Gap of a valence-bond solid of spins 3/2 and 2

An infinite chain repeats the sites A, B, C, of spins 3/2, 3/2, 2. H = Σhᵢ has 4P(3) on AB, P(5/2) + P(7/2) on BC and 3P(5/2) + 3P(7/2) on CA, where P(J) projects two neighbours on total spin J. Bound the bulk gap Δ.

All bounds are rounded outwards (lower ones down, upper ones up). The percentage width comes from the printed bounds, as does the percentage after “at least”, which is rounded down.

The ground state Ω has n = 1, 2, 2 spin-½ singlets on AB, BC, CA, which caps J at 2, 3/2, 3/2, and is unique by the AKLT argument. With x = Sᵢ·Sᵢ₊₁:
AB: J = 0, 1, 2, 3 has x = −15/4, −11/4, −3/4, 9/4, so h = (4x + 15)(4x + 11)(4x + 3)/1440
BC: J = 1/2, 3/2, 5/2, 7/2 has x = −9/2, −3, −1/2, 3, so h = −(2x + 9)(x + 3)(x − 4)/90
CA: J = 1/2, 3/2, 5/2, 7/2 has x = −9/2, −3, −1/2, 3, so h = −(2x + 9)(x + 3)(x − 4)/30

Upper bounds. The single mode ΣuᵢSᵢᶻΩ is orthogonal to Ω. Sᵢᶻ raises a bond's total spin J by at most 1, so the bond costs K|uᵢ − uᵢ₊₁|², with K the product of the top J's probability, the mean squared matrix element and the first penalty. Correlations are ⟨SᵢᶻSⱼᶻ⟩ = (Sᵢ+1)(Sⱼ+1)/3 times −n/(n+2) for each bond between.
bond | J: probability | squared element | K | −n/(n+2)
AB | 0: 1/6, 1: 5/12, 2: 5/12 | 2 → 3: 7/20 | 7/12 | −1/3
BC | 1/2: 1/2, 3/2: 1/2 | 3/2 → 5/2: 7/10 | 7/20 | −1/2
CA | 1/2: 1/2, 3/2: 1/2 | 3/2 → 5/2: 7/10 | 21/20 | −1/2
For uᵢ = (−1)ⁱ a cell has energy 119/15 and squared norm 173/11, so Δ ≤ 1309/2595. Multiplying uᵢ by 1, −2, −2 on A, B, C changes these to 217/30 and 893/44, so Δ ≤ 0.357. Optimizing a plane wave that alters Ω's matrix-product tensors on 1, 2, 3 sites (13, 51, 210 parameters, 0.1 s) gives Δ ≤ 0.357, 0.328, 0.324 at a phase per cell of π. On 2 sites, waves with Sᶻ = 0, 1, 2 give 0.328, 0.328, 0.882.

On three sites the penalized spins of the two bonds overlap by 6j symbols. The lowest sectors of h₁ + h₂ with several states in which both bonds can be penalized:
sites | total spin | bond spins | overlaps | least nonzero level
ABC | 1 | 3 × 5/2 | [[√2/10]] | 25E² − 125E + 98 = 0, E = (25 − √233)/10
ABC | 2 | 3 × 5/2,7/2 | [[3√21/35,√7/35]] | 4/5
ABC | 3 | 3 × 5/2,7/2 | [[9√7/35,√70/35]] | (E − 1)(25E² − 125E + 48) = 0, E = (25 − √433)/10
ABC | 4 | 3 × 5/2,7/2 | [[√35/7,√14/7]] | 1
BCA | 1 | 5/2 × 5/2 | [[3/10]] | 100E² − 400E + 273 = 0, E = (20 − √127)/10
BCA | 2 | 5/2,7/2 × 5/2,7/2 | [[47/70,4√3/35], [4√3/35,1/35]] | 2500E⁴ − 20000E³ + 51025E² − 44100E + 10584 = 0, E = 0.3914
BCA | 3 | 5/2,7/2 × 5/2,7/2 | [[23/35,6√10/35], [6√10/35,1/7]] | (E − 4)(25E² − 100E + 72) = 0, E = (10 − 2√7)/5
BCA | 4 | 5/2,7/2 × 5/2,7/2 | [[−3/7,2√10/7], [2√10/7,3/7]] | 4
CAB | 1 | 5/2 × 3 | [[√2/10]] | 14/5
CAB | 2 | 5/2,7/2 × 3 | [[3√21/35], [√7/35]] | (E − 3)(25E² − 175E + 252) = 0, E = (35 − √217)/10
CAB | 3 | 5/2,7/2 × 3 | [[9√7/35], [√70/35]] | (E − 3)(25E² − 175E + 144) = 0, E = (35 − √649)/10
CAB | 4 | 5/2,7/2 × 3 | [[√35/7], [√14/7]] | 3
Over all sectors, listed or not, the nonzero levels are at least 0.4191 on ABC; 0.3913 on BCA; 0.9524 on CAB. As H² ≥ Σ(hᵢ + hᵢ₊₁)² − Σhᵢ², and h² is at most its largest weight times h, H² ≥ γH holds with γ, set by AB, equal to 0.9524 + 0.4191 − 4, which is not positive.

Lower bounds. Let εₘ be the least nonzero level of m consecutive terms with open ends. Terms more than 1 apart commute, so their products are ≥ 0, and ‖h‖ ≤ 4. Squaring the block and adding its translates, as Knabe did, then gives Δ ≥ (mεₘ − 4)/(m − 1), which no length below makes positive. More flexibly, a semidefinite program makes Σᵢⱼhᵢhⱼ/(m − |i − j|) − γΣhᵢ/m + Y⊗1 − 1⊗Y ≥ 0 on the block, where Y acts on the excited states of m − 1 terms, within each total spin. Over all translates Y cancels and only distant products are missing, so H² ≥ γH and Δ ≥ γ.
m | largest matrix | εₘ ≥ | its total spin and sites | unknowns in Y | γ | seconds
2 | 4 | 0.3913 | 2, BCA | 5 | fails (≈ −0.92) | 0.03
3 | 13 | 0.3434 | 3/2, ABCA | 61 | 0.141 | 0.2
4 | 46 | 0.3612 | 1/2, CABCA | 777 | 0.301 | 0.8
5 | 160 | 0.3520 | 2, BCABCA | – | not run | 0.2

What mattered at m = 4. Each version of that inequality is limited by a worst block state (uncertified), whose products at distance 0, 1, … add up to about the best γ, in units of its energy. With Y = 0 it has 7, 58, 25, 10% of its energy on successive terms, whereas Y forces equal shares, on average over where the block starts.
version | % of its energy in the leading parts of h | products by distance | γ
Y = 0 | BC(5/2): 56, CA(5/2): 24, AB(3): 17, BC(7/2): 2, the rest: 1 | 2.014, −2.254, 0.214, 0.002 | none
no products beyond distance 1 | BC(5/2): 53, CA(5/2): 24, AB(3): 20, CA(7/2): 2, the rest: 1 | 2.114, −2.150 | none
full | BC(5/2): 68, CA(5/2): 18, AB(3): 12, BC(7/2): 1, the rest: 1 | 1.731, −1.585, 0.150, 0.006 | 0.301

So 0.301 ≤ Δ ≤ 0.324, a width of 7.1% of the upper bound. The bound from the best explicit u above is too high by at least 10%.